Rydberg blockade on an 11-site fragment of the simple cubic lattice, at detuning Δ = 1.5

Among 11 atoms, the blockaded pairs are 1–6, 2–3, 2–5, 3–4, 3–6, 4–7, 5–6, 5–8, 6–7, 6–9, 6–11, 7–10, 8–9, 9–10. No such pair may be doubly excited. In units of half the Rabi frequency, H = −Σ σˣᵢ − Δk on the allowed configurations, where k counts excited atoms and Δ = 1.5. Bound the lowest energy E₀.

Bounds, including those on Hψ/ψ, ⟨k⟩ and the cliques' levels, are rounded outwards (lower ones down, upper ones up). Widths come from the printed bounds.

Keeping the blockade only inside the cliques {1,6}, {2,5}, {3,4}, {7,10}, {8,9}, {11} enlarges the space, which can only lower the energy. Each clique is then a superatom whose drive grows as √size, with lowest level −(1.5 + √(2.25 + 4×2))/2 > −2.351 and −(1.5 + √(2.25 + 4×1))/2 = −2, so E₀ ≥ −5×2.351 − 2 = −13.755.

Off-diagonal elements are ≤ 0, so E₀ ≥ min Hψ/ψ for any ψ > 0 (Barta). The N(k) configurations with k excitations leave at most F(k) atoms free to be excited. Take ψ = 1.17ᵏ. Then Hψ/ψ (last column) is lowest for an excited set that leaves the most free:
k | N | such a set | its free atoms | F | −k/1.17 − 1.5k − 1.17F ≥
0 | 1 | {} | {1…11} | 11 | −12.87
1 | 11 | {1} | {2,3,4,5,7…11} | 9 | −12.89
2 | 41 | {1,11} | {2,3,4,5,7,8,9,10} | 8 | −14.07
3 | 70 | {1,2,11} | {4,7,8,9,10} | 5 | −12.92
4 | 58 | {1,2,4,11} | {8,9,10} | 3 | −12.93
5 | 21 | {1,2,4,8,10} | {11} | 1 | −12.95
6 | 2 | {1,2,4,8,10,11} | {} | 0 | −14.13
So this ψ gives E₀ ≥ −14.13. From above, ψ = 1.6ᵏ weights the rows by N×2.56ᵏ ≈ 1, 28.2, 269, 1174, 2491, 2309, 563. The unrounded weights give ⟨k⟩ ≥ 4.239, so E₀ ≤ −(1.5 + 2/1.6)⟨k⟩ ≤ −11.65.

Now let ψ be any function of k. Barta gives E₀ ≥ −13.11 if every ratio r(k) = ψ(k+1)/ψ(k) has F(k)r(k) ≤ 13.11 − 1.5k − k/r(k−1). Rounding each down:
  r(0) = 13.11/11 → 1.191
  r(1) = (13.11 − 1.5 − 1/1.191)/9 → 1.196
  r(2) = (13.11 − 3 − 2/1.196)/8 → 1.054
  r(3) = (13.11 − 4.5 − 3/1.054)/5 → 1.152
  r(4) = (13.11 − 6 − 4/1.152)/3 → 1.212
  r(5) = (13.11 − 7.5 − 5/1.212)/1 → 1.484
and finally 13.11 − 9 − 6/1.484 ≈ 0.067 ≥ 0. This is a tridiagonal eigenproblem with squared off-diagonals (k+1)F(k) = 11, 18, 24, 20, 15, 6. Rayleigh's upper bound replaces F(k) by its mean (k+1)N(k+1)/N(k), giving 11, 2²×41/11 ≈ 14.9, 3²×70/41 ≈ 15.4, 4²×58/70 ≈ 13.3, 5²×21/58 ≈ 9.05, 6²×2/21 ≈ 3.43.

Or each excited atom brings its own factor:
atoms | neighbours | factor | true occupation ≈
1, 11 | 1: {6} | 1.85 | 0.79
2, 4, 8, 10 | 2: {3,5} | 1.18 | 0.42
3, 5, 7, 9 | 3: {2,4,6} | 1.18 | 0.32
6 | 6: {1,3,5,7,9,11} | 0.39 | 0.004
Of the 204 configurations, none is worse than the first of these three:
  none excited, all free: −2×1.85 − 8×1.18 − 0.39 ≥ −13.530
  {1,11} excited, {2,3,4,5,7,8,9,10} free: −3 − 2/1.85 − 8×1.18 ≥ −13.522
  {2,4,8,10} excited, {1,6,11} free: −6 − 4/1.18 − 2×1.85 − 0.39 ≥ −13.480
So E₀ ≥ −13.530, against −14.13 with one factor.

Barta's and Rayleigh's bounds, each optimized separately, with parameters counted after symmetry and widths relative to the 3.1525 that driving provably gains below −9:
  ψ(k), from the two tridiagonal eigenvalues (6 parameters): [−13.1011, −11.7071], 44%
  a factor per excited atom (4 parameters): [−13.4856, −12.0951], 44%
  × a function of k (9 parameters): [−12.9470, −12.0972], 27%
  × a factor per free atom (12 parameters): [−12.3551, −12.1096], 7.8%
  × second-neighbour pair factors (17 parameters): [−12.3240, −12.1128], 6.7%
  eigenvector (all 204 configurations): [−12.1526, −12.1525]

Eigenvectors also give E₀ ≥ −11.058 at Δ = 1.25 and −13.321 at 1.75. By concavity in Δ, the ground state's ⟨k⟩ lies between 4(12.1525 − 11.058) = 4.378 and 4(13.321 − 12.1525) = 4.674.